Two spinless fermions in a quartic double well, in one dimension

Two spinless fermions (ħ = m = 1) move in the continuum on the whole line, in the potential v(x) = 0.25x⁴ − x² + 0.5x. They have the Gaussian repulsion w(r) = 0.5 exp(−r²). E is the lowest level, and E′ the second level.

Bounds, including those on orbital energies and Onsager's cost, are rounded outwards (lower ones down, upper ones up). Tabulated gaps come from the printed numbers.

Cutting the line at ±4 with Neumann conditions can only lower E, and v ≥ 46.000 outside. With one or two particles out there, their repulsion dropped and the rest bounded as below, the energy is at least −0.737 + 46.000 = 45.263 or 2 × 46.000 = 92.000. So a lower bound for |x| < 4 holds on the whole line, up to 45.263.

Inside the cuts, orbitals 1 to 4 have energies of at least −0.7365, 0.3113, 1.1822, 2.4631. Dropping w gives E ≥ −0.7365 + 0.3113 = −0.4252.

Onsager: w is positive definite, so the two particles with countercharges 0.9 and 0.7 at −1.5 and 0.75 have energy ≥ 0, self-terms included. In place of their repulsion, v gains 0.9w(|x + 1.5|) + 0.7w(|x − 0.75|), at a cost of ½(2 + 0.9² + 0.7²)w(0) + 0.63w(2.25) ≤ 0.827. The new levels inside the cuts give E ≥ −0.370 + 0.600 − 0.827 = −0.597, worse than dropping w.

A preliminary trial state gives E ≤ −0.37. Bazley's inequality w ≥ P[P(w + c)⁻¹P]⁻¹P − c holds for any projection P and shift c > 0. If P keeps the orbital products with energy under the cutoff −0.37 + c, all others stay at or above −0.37, and a finite matrix gives the bound. For the orbitals (1,2) alone, ⟨w⟩ ≈ 0.094 − 0.040 ≈ 0.054 would become 1/1.342 − 0.7 ≈ 0.045 at c = 0.7. The cutoff 0.33 keeps one state and gives −0.381. The final trial state's main configurations in the first eight orbitals have these uncertified weights.
orbitals | energy | in that matrix's lowest state | in the final trial state
(1,2) | −0.7365 + 0.3113 = −0.4252 | 1.0000 | 0.9966
(1,3) | −0.7365 + 1.1822 = 0.4457 | left out | 0.0028
(2,3) | 0.3113 + 1.1822 = 1.4935 | left out | 0.0004
all others | – | under 0.0005 | 0.0002

Rayleigh–Ritz with walls at ±4 gives upper bounds, and gaps are relative to w's effect, 0.0499.
c | cutoff | Neumann states | lower | upper | gap | time
0.7 | 0.33 | 1 | −0.3801 | −0.3709 | 18% | 40 ms
3 | 2.63 | 4 | −0.3757 | −0.3745 | 2.4% | 40 ms
7 | 6.63 | 13 | −0.375318 | −0.375249 | 0.14% | 50 ms
15 | 14.63 | 33 | −0.3752994 | −0.3752953 | 0.0082% | 50 ms
At the fixed cutoff 6.63, c = 0.35 gives −0.376208, c = 3.5 gives −0.375381, c = 7 gives −0.375318 and c = 7.7 gives only the omitted states' 6.63 − 7.7 = −1.07. Altogether −0.3752994 ≤ E ≤ −0.3752953. Even without w, the enclosures of the orbital energies would leave a gap of 2.4×10⁻⁶.

The same method encloses the other states.
state | bound without w (inside the cuts) | main orbitals and weight | lower | upper | minus E
second level | 0.4457 | (1,3), 99% | 0.5524151 | 0.5524244 | [0.9277104, 0.9277238]
third level | 1.4935 | (2,3), over 99% | 1.570922 | 1.570933 | [1.9462173, 1.9462324]

Other repulsions give:
w | E | E′ − E
0.05 exp(−r²) | [−0.41981, −0.41979] | [0.87639, 0.87643]
0.125 exp(−r²) | [−0.41192, −0.41190] | [0.88475, 0.88478]
0.25 exp(−r²) | [−0.39920, −0.39919] | [0.89888, 0.89890]
0.75 exp(−r²) | [−0.35325, −0.35323] | [0.95698, 0.95701]